A moment bootstrap for the pair-hopping model on the square-octagon lattice at n = 1

Spin-½ electrons move on an infinite two-dimensional lattice with sites A, B, C and D in each cell. Each cell's bonds, with the far end's cell offset in brackets, are of two types:
  α (in squares): A–B, A–D, B–C, C–D, with t = 1, W = 0.5
  β (between squares): A–C(1,0), B–D(0,1), with t = 0.5, W = 0.12
Each site has three bonds.

  H = Σ_bonds [−t T_ij − W P_ij],

with T_ij = Σ_σ (c†_iσ c_jσ + h.c.), q_i = n_i − 1 and P_ij = c†_i↑ c†_i↓ c_j↓ c_j↑ + h.c. There is n = 1 electron per site, and e is the ground-state energy per site. Which families of operators raise the lower bound on e most?

Bounds on e are rounded outwards (lower ones down, upper ones up). Gaps and percentages come from the rounded bounds.

For any operators O_a, the matrix ⟨O_a† O_b⟩ is positive semidefinite. The expectation values (moments) of a ground state averaged over the symmetries of H, particle–hole included, obey this. So the least energy of all symmetric moments that do, and that have the given density, is a lower bound, which a sum of squares certifies. Sites are named by position, so B10 is site B of cell (1,0). The equation of motion
  [c↑(A00), H] = −[c↑(B00) + c↑(D00)] − 0.5 c↑(C10) − 0.5 c†↓(A00) [c↓(B00) c↑(B00) + c↓(D00) c↑(D00)] − 0.12 c†↓(A00) c↓(C10) c↑(C10)
suggests which O to try.

Positive density matrices on single bonds, kept throughout, give e ≥ −2.7957. At that optimum the amplitudes g = ⟨c†_i↑ c_j↑⟩ around a site have Σg² = 3 × 0.497² ≈ 0.741, above Pauli's limit ⟨n↑⟩(1 − ⟨n↑⟩) = 0.500 × 0.500 ≈ 0.250. Operators are taken from windows: those of radius 0 to 3, counted in bonds, around the sites A00 B00 C00 hold 3, 7, 14 and 25 sites. Taking as O every c_i and c†_i in the largest window gives −1.7404. That optimum has Σg² = 3 × 0.243² ≈ 0.177. The site is empty, spin up, spin down or doubly occupied with probabilities 0.4685, 0.0315, 0.0315 and 0.4685, for which Cauchy–Schwarz allows 0.0315(√0.4685 + √0.4685)² ≈ 0.059, so no state has these moments. Adding b_iσ = (2n_i,−σ − 1)c_iσ gives −1.5547. With windows of radius 0, 1, 2 and 3 this bound is −2.2146, −1.6068, −1.5772 and −1.5547.

Upper bounds come from trial states. Uncorrelated sites, filled at random, have energy 0. A BCS state (on-site pair amplitudes up to 0.14) gives e ≤ −1.2662. Separate strips holding 11/12 of the bonds, in matrix-product states of bond dimension 50, give e ≤ −1.2383. A gap is the distance from a lower bound to −1.2662, relative to the energy 1.2662 gained over the uncorrelated sites.

Each round now tries every remaining family and keeps the best. One-site operators fill the window of radius 3, and the others that of radius 2, which has 14 bonds. Here a pair i, j is a bond; a triple i, j, k is any three connected sites; l is two bonds from i; S is the spin. Adjoints and all spin components are included. The 4-site ρ is the density matrix of the sites A00 B00 C00 D01. A ground state also has ⟨[H, O]⟩ = 0, which is tried for number-conserving O of low degree whose equation needs no new moments. Trials above a size limit were skipped. Each entry is the rise of the rounded lower bound, in percent of the distance 0.2885 from −1.5547 to the upper bound, and 0 stands for anything under 0.05.
family | new moments at first | round 1 | round 2 | round 3 | round 4 | round 5 | round 6
{n_i, n_i², S_i, c†_i c_j} | 191 | 23.8 | 1.8 | 1.5 | 1.1 | 0 | not tried
{c_i c_i, c_i c_j} | 65 | 27.8 | 1.4 | 0.9 | 0.6 | 0 | not tried
q_i c_j | 101 | 36.0 | 2.7 | 1.6 | 1.7 | 1.5 | kept
S_i c_j | 128 | 6.6 | 2.9 | 1.0 | 1.2 | not tried | not tried
c†_i c_j c_j | 100 | 56.1 | 15.6 | kept | kept | kept | kept
S_i S_j | 51 | 0 | 0 | 0 | 0 | 0 | not tried
q_i q_j | 20 | 0 | 0 | 0 | 0 | 0 | 0
S_i b_j | 128 | 10.9 | 3.4 | 0.9 | 0.8 | not tried | not tried
q_i q_j c_k | 418 | 0 | 4.1 | 2.3 | 1.8 | kept | kept
c†_i c_l | 131 | 0 | 0 | 0 | 0 | 0 | not tried
c_i c_l | 70 | 0 | 0 | 0 | 0 | 0 | not tried
S_i c_l | 225 | 4.0 | 1.3 | 2.7 | kept | kept | kept
4-site ρ | 256 | 57.1 | kept | kept | kept | kept | kept
⟨[H, O]⟩ = 0 | 0 | no equations | 0.6 | 0.4 | 0.2 | 0.3 | 0.3
Once 4-site ρ is in, the gain from q_i q_j c_k grows from 0% to 4.1%. Once c†_i c_j c_j is in, the gain from S_i c_l grows from 1.3% to 2.7%. Most of what c†_i c_j c_j offered in round 1 is also supplied by 4-site ρ. Most of what q_i c_j offered in round 1 is also supplied by 4-site ρ.

In the ladder each row adds to those above it. The last columns are some uncertified means at one optimum. Sums and limits use their unrounded values.
added | moments | largest matrix | seconds for this solve alone | lower bound | gap | T_ij on α | P_ij on α | T_ij on β | S_i·S_j on α | S_i·S_j on β | Σg² | its Cauchy–Schwarz limit
bonds only | 13 | 4 | <0.1 | −2.7957 | 121% | 1.988 | 0.556 | 1.988 | −0.333 | −0.333 | 0.741 | 0.247
c_i | 27 | 25 | <0.1 | −1.7404 | 37% | 0.973 | 0.937 | 0.973 | −0.047 | −0.047 | 0.177 | 0.059
b_i | 63 | 50 | <0.1 | −1.5547 | 23% | 0.952 | 0.688 | 0.868 | −0.121 | −0.115 | 0.160 | 0.215
4-site ρ | 319 | 50 | 0.3 | −1.3900 | 9.8% | 0.966 | 0.357 | 0.917 | −0.089 | −0.132 | 0.169 | 0.237
c†_i c_j c_j | 410 | 78 | 0.6 | −1.3449 | 6.2% | 0.956 | 0.341 | 0.816 | −0.091 | −0.080 | 0.156 | 0.229
S_i c_l | 688 | 116 | 0.9 | −1.3372 | 5.6% | 0.951 | 0.322 | 0.843 | −0.099 | −0.062 | 0.157 | 0.236
q_i q_j c_k | 1346 | 179 | 4 | −1.3320 | 5.2% | 0.953 | 0.310 | 0.842 | −0.103 | −0.073 | 0.158 | 0.238
q_i c_j | 1564 | 207 | 4 | −1.3277 | 4.9% | 0.952 | 0.297 | 0.856 | −0.104 | −0.088 | 0.159 | 0.239
⟨[H, O]⟩ = 0 | 1564 | 207 | 6 | −1.3269 | 4.8% | 0.945 | 0.304 | 0.864 | −0.095 | −0.084 | 0.158 | 0.236
A spin with three neighbours has Σ_j S_i·S_j ≥ −1.25. In the row 'c_i', a site holds a spin with probability 0.063, which allows −0.079, yet the sum is −0.142. The later rows respect this to 0.01.

From the bound −1.3269 after round 6, leaving out c_i costs 0.2580; c†_i c_j c_j costs 0.0428; 4-site ρ costs 0.0111; b_i costs 0.0082; S_i c_l costs 0.0069; q_i q_j c_k costs 0.0045; q_i c_j costs 0.0043; ⟨[H, O]⟩ = 0 costs 0.0008.

The gap 0.0607 of the best bound splits among the terms of H by the difference of their uncertified means:
term | coefficient per site | mean in the bound | in the best trial state | part of the gap
T_ij on α bonds | −1 | 0.945 | 0.964 | −0.019
P_ij on α bonds | −0.5 | 0.304 | 0.153 | 0.076
T_ij on β bonds | −0.25 | 0.864 | 0.873 | −0.002
P_ij on β bonds | −0.06 | 0.229 | 0.132 | 0.006

Result: −1.3269 ≤ e ≤ −1.2662, a gap of 4.8%.